Pair creation of bosons on a graph of five sites and five bonds

The a are boson annihilation operators. Enclose the lowest eigenvalue E₀ of
  (a) H = 10a₁†a₁ + 10a₂†a₂ + 13a₃†a₃ + 10a₄†a₄ + 10a₅†a₅ + (2a₁a₂ + 3a₁a₃ + 3a₂a₃ + 4a₃a₄ + 4a₄a₅ + h.c.)
  (b) H = 10a₁†a₁ + 10a₂†a₂ + 10a₃†a₃ + 9a₄†a₄ + 9a₅†a₅ + (a₁a₂ − 2a₁a₃ − 2a₂a₃ + a₃a₄ + a₄a₅ + h.c.)
  (c) H = 9a₁†a₁ + 9a₂†a₂ + 6a₃†a₃ + 6a₄†a₄ + 9a₅†a₅ + (a₁a₂ − 2a₁a₃ − 2a₂a₃ + a₃a₄ + a₄a₅ + h.c.)

Bounds are rounded outwards (lower ones down, upper ones up). Percentages come from the rounded numbers as printed.

(a) Write |A|² for A†A, and share each pair term between the squares of its two sites:
  |9a₁ + a₂† + a₃†|² = 2 + 81a₁†a₁ + a₂†a₂ + a₃†a₃ + (9a₁a₂ + 9a₁a₃ + a₃†a₂ + h.c.)
  |a₁† + 8a₂ + a₃†|² = 2 + a₁†a₁ + 64a₂†a₂ + a₃†a₃ + (8a₁a₂ + a₃†a₁ + 8a₂a₃ + h.c.)
  |4a₁† + 4a₂† + 24a₃ + 5a₄†|² = 57 + 16a₁†a₁ + 16a₂†a₂ + 576a₃†a₃ + 25a₄†a₄ + (16a₂†a₁ + 96a₁a₃ + 20a₄†a₁ + 96a₂a₃ + 20a₄†a₂ + 120a₃a₄ + h.c.)
  |3a₃† + 16a₄ + 4a₅†|² = 25 + 9a₃†a₃ + 256a₄†a₄ + 16a₅†a₅ + (48a₃a₄ + 12a₅†a₃ + 64a₄a₅ + h.c.)
  |2a₄† + 9a₅|² = 4 + 4a₄†a₄ + 81a₅†a₅ + (18a₄a₅ + h.c.)
Subtracting these from H with weights 1/9, 1/8, 1/48, 1/32, 1/9 leaves R, where
  288R = −831 + 156a₁†a₁ + 448a₂†a₂ + 139a₃†a₃ + 298a₄†a₄ + 144a₅†a₅ − (96a₂†a₁ + 36a₃†a₁ + 120a₄†a₁ + 32a₃†a₂ + 120a₄†a₂ + 108a₅†a₃ + h.c.).
The quadratic part of 288R is 9|−3a₃ + 4a₅|² + (2/29)|−18a₁ − 16a₂ + 29a₃|² + (15/377)|−28a₁ + 104a₂ − 29a₄|² + (36/481)|37a₁ − 55a₄|² + (1411/37)|a₄|², so E₀ ≥ −277/96 ≥ −2.8855.

For an upper bound, take (16 − a₁†a₂† − 2a₁†a₃† − 2a₂†a₃† − 3a₃†a₄† − 3a₄†a₅†)|0⟩. With amplitudes v₀ and vᵢⱼ, pair couplings g and frequencies ω, the energy is 2v₀Σ gᵢⱼvᵢⱼ + Σ (ωᵢ + ωⱼ)vᵢⱼ² over the squared norm. So ⟨H⟩ = [32·(−38) + 20 + 23·4 + 23·4 + 23·9 + 20·9]/283 = −625/283 ≤ −2.2084.

Hence −2.8855 ≤ E₀ ≤ −2.2084, a gap of 31% of the trial energy's depth below the vacuum (at 0). Numerically (uncertified) E₀ ≈ −2.7206, so the upper bound has 76% of the slack.

(b) Take
  |18a₁ + a₂† − 2a₃†|² = 5 + 324a₁†a₁ + a₂†a₂ + 4a₃†a₃ + (18a₁a₂ − 36a₁a₃ − 2a₃†a₂ + h.c.)
  |a₁† + 18a₂ − 2a₃†|² = 5 + a₁†a₁ + 324a₂†a₂ + 4a₃†a₃ + (18a₁a₂ − 2a₃†a₁ − 36a₂a₃ + h.c.)
  |−2a₁† − 2a₂† + 18a₃ + a₄†|² = 9 + 4a₁†a₁ + 4a₂†a₂ + 324a₃†a₃ + a₄†a₄ + (4a₂†a₁ − 36a₁a₃ − 2a₄†a₁ − 36a₂a₃ − 2a₄†a₂ + 18a₃a₄ + h.c.)
  |a₃† + 16a₄ + a₅†|² = 2 + a₃†a₃ + 256a₄†a₄ + a₅†a₅ + (16a₃a₄ + a₅†a₃ + 16a₄a₅ + h.c.)
  |a₄† + 16a₅|² = 1 + a₄†a₄ + 256a₅†a₅ + (16a₄a₅ + h.c.)
Subtracting these from H with weights 1/36, 1/36, 1/36, 1/32, 1/32 leaves R, where
  288R = −179 + 248a₁†a₁ + 248a₂†a₂ + 215a₃†a₃ + 271a₄†a₄ + 279a₅†a₅ − (32a₂†a₁ − 16a₃†a₁ − 16a₄†a₁ − 16a₃†a₂ − 16a₄†a₂ + 9a₅†a₃ + h.c.).
Its quadratic part is diagonally dominant, hence nonnegative, so E₀ ≥ −179/288 ≥ −0.6216.

For an upper bound, take (16 − a₁†a₂† + 2a₁†a₃† + 2a₂†a₃† − a₃†a₄† − a₄†a₅†)|0⟩. So ⟨H⟩ = [32·(−11) + 20 + 20·4 + 20·4 + 19 + 18]/267 = −45/89 ≤ −0.5056.

Hence −0.6216 ≤ E₀ ≤ −0.5056, a gap of 23% of the trial energy's depth below the vacuum (at 0). Numerically E₀ ≈ −0.5719, so the upper bound has 57% of the slack.

(c) Take
  |16a₁ + a₂† − 2a₃†|² = 5 + 256a₁†a₁ + a₂†a₂ + 4a₃†a₃ + (16a₁a₂ − 32a₁a₃ − 2a₃†a₂ + h.c.)
  |a₁† + 16a₂ − 2a₃†|² = 5 + a₁†a₁ + 256a₂†a₂ + 4a₃†a₃ + (16a₁a₂ − 2a₃†a₁ − 32a₂a₃ + h.c.)
  |−2a₁† − 2a₂† + 10a₃ + a₄†|² = 9 + 4a₁†a₁ + 4a₂†a₂ + 100a₃†a₃ + a₄†a₄ + (4a₂†a₁ − 20a₁a₃ − 2a₄†a₁ − 20a₂a₃ − 2a₄†a₂ + 10a₃a₄ + h.c.)
  |a₃† + 10a₄ + a₅†|² = 2 + a₃†a₃ + 100a₄†a₄ + a₅†a₅ + (10a₃a₄ + a₅†a₃ + 10a₄a₅ + h.c.)
  |a₄† + 16a₅|² = 1 + a₄†a₄ + 256a₅†a₅ + (16a₄a₅ + h.c.)
Subtracting these from H with weights 1/32, 1/32, 1/20, 1/20, 1/32 leaves R, where
  160R = −143 + 123a₁†a₁ + 123a₂†a₂ + 112a₃†a₃ + 147a₄†a₄ + 152a₅†a₅ − (32a₂†a₁ − 10a₃†a₁ − 16a₄†a₁ − 10a₃†a₂ − 16a₄†a₂ + 8a₅†a₃ + h.c.).
Its quadratic part is diagonally dominant, hence nonnegative, so E₀ ≥ −143/160 ≥ −0.8938.

For an upper bound, take (15 − a₁†a₂† + 2a₁†a₃† + 2a₂†a₃† − a₃†a₄† − a₄†a₅†)|0⟩. So ⟨H⟩ = [30·(−11) + 18 + 15·4 + 15·4 + 12 + 15]/236 = −165/236 ≤ −0.6991.

Hence −0.8938 ≤ E₀ ≤ −0.6991, a gap of 28% of the trial energy's depth below the vacuum (at 0). Numerically E₀ ≈ −0.7735, so the lower bound has 62% of the slack.